Lower bounds from spin-reflection positivity for a 12-site piece of the triangular lattice in the attractive Hubbard model

The sites, with one orbital each, lie on a triangular grid:

                 1
   2   3   4   5
 6   7   8       9
          10  11  12

The 17 nearest-neighbour bonds are 2–3–4–5, 6–7–8, 10–11–12, 1–5, 2–6, 2–7, 3–7, 3–8, 4–8, 5–9, 8–10, 9–11 and 9–12. The Hamiltonian is H = −t Σ hᵢⱼ + U Σ nᵢ↑nᵢ↓, where hᵢⱼ = Σσ (c†ᵢσ cⱼσ + h.c.) hops along a bond. Here t = 1 and U = −6, so energies are in units of t.

E(N) is the lowest energy of this finite lattice model with N electrons. We certify E(6) and its even neighbours.

Bounds are rounded outwards (lower ones down, upper ones up), unless marked ≈. Differences and percentages come from the printed numbers.

Every multiplet of 6 electrons has a state with three of each spin. Its amplitudes form a 220×220 matrix W, indexed by the up and down occupations a and b. H acts as L(W) = TW + WT + D∘W, where T is the one-body operator for three spinless fermions, ∘ multiplies entries and D(a, b) = −6a·b. So D is minus a Gram matrix.

Replacing a Hermitian W by |W| can't raise that term and changes no other, so some lowest state has W₀ ⪰ 0 (Lieb). If W ≻ 0 and L(W) ⪰ eW, then E(6) tr(W₀W) = tr(W₀L(W)) ≥ e tr(W₀W). This matrix form of Barta's bound needs only 220×220 factorizations for 48,400 amplitudes. The one-electron levels are −3.289, −2.370, −1.516, −1.224, −0.318, 0.396, 0.571, 0.798, 1.298, 1.585, 1.833 and 2.234. W = 1 has L(W) = 2T − 18, so the lowest three give e ≈ 2×(−7.175) − 18 = −32.350. The best determinant found gives −21.91153 and a converged Lanczos vector −23.67910. Errors below are measured from the latter, as shares of the correlation energy between the two, 1.76757.

The matrix exp(−βT) is a number-projected BCS state, and multiplying its entries by exp(−gD), a Gutzwiller factor, keeps it positive. With tr W² = 1 and δ = 10⁻⁷ added to the diagonal, the largest e and the Rayleigh quotient bracket E(6) (a dash is below −100):

β | g = 0 | g = 0.05 | g = 0.1 | g = 0.2 | g = 0.3
0.15 | [−27.5, −21.3] | [−28.4, −20.6] | [−29.3, −20.0] | [−30.5, −19.2] | [−31.3, −18.6]
0.3 | [−25.9, −22.75] | [−25.8, −22.3] | [−27.0, −21.6] | [−28.9, −20.3] | [−30.3, −19.3]
0.4 | [−40, −22.87] | [−24.66, −22.89] | [−25.9, −22.4] | [−28.0, −20.9] | [−29.7, −19.7]
0.7 | [–, −21.8] | [−38, −23.02] | [−24.64, −23.34] | [−26.3, −22.3] | [−28.3, −20.7]
1.5 | [–, −20.1] | [−58, −21.9] | [−34, −23.12] | [−27.4, −23.15] | [−27.4, −21.6]
3 | [–, −19.6] | [−69, −21.5] | [−46, −22.79] | [−35, −23.15] | [−33.7, −21.7]

The best lower bound here, at β = 0.7 and g = 0.1, errs by 54%, and the best upper bound, at the same point, by 19%. Lanczos vectors grown from W = 1 needn't be positive, so δ is tuned for their lower bounds.

steps | least eigenvalue of W | δ | E(6) ≥ | error | E(6) ≤ | error
4 | −0.008 | 0.03 | −25.43 | 99% | −22.958 | 41%
8 | −0.01 | 0.1 | −26.58 | 164% | −23.580 | 5.6%
12 | −0.007 | 0.1 | −27.16 | 197% | −23.662 | 0.97%
16 | −7×10⁻⁴ | 0.003 | −25.22 | 87% | −23.6766 | 0.14%
24 | −5×10⁻⁵ | 3×10⁻⁴ | −24.31 | 36% | −23.67905 | 0.0028%
32 | 3×10⁻⁵ | 10⁻⁴ | −23.80 | 6.8% | −23.67909 | 0.00057%

After 102 Lanczos steps, W's eigenvalues begin 0.622, 0.388, 0.241, 0.241 and 0.198. With δ = 10⁻⁹ it proves −23.67911 ≤ E(6) ≤ −23.67910, in 0.3 s. Other sectors go the same way.

N | size of W | free electrons | E(N) ≥ | E(N) ≤ | E(N) − E(N − 2)
2 | 12 | −6.578 | −8.7841 | −8.7840 | –
4 | 66 | −11.318 | −16.5463 | −16.5462 | [−7.7623, −7.7621]
6 | 220 | −14.350 | −23.6792 | −23.6791 | [−7.1330, −7.1328]
8 | 495 | −16.798 | −30.4765 | −30.4764 | [−6.7974, −6.7972]
10 | 792 | −17.434 | −36.6726 | −36.6725 | [−6.1962, −6.1960]

So at N = 6 the next pair costs 0.3354 to 0.3358 more than the last, against 0.584 for free electrons.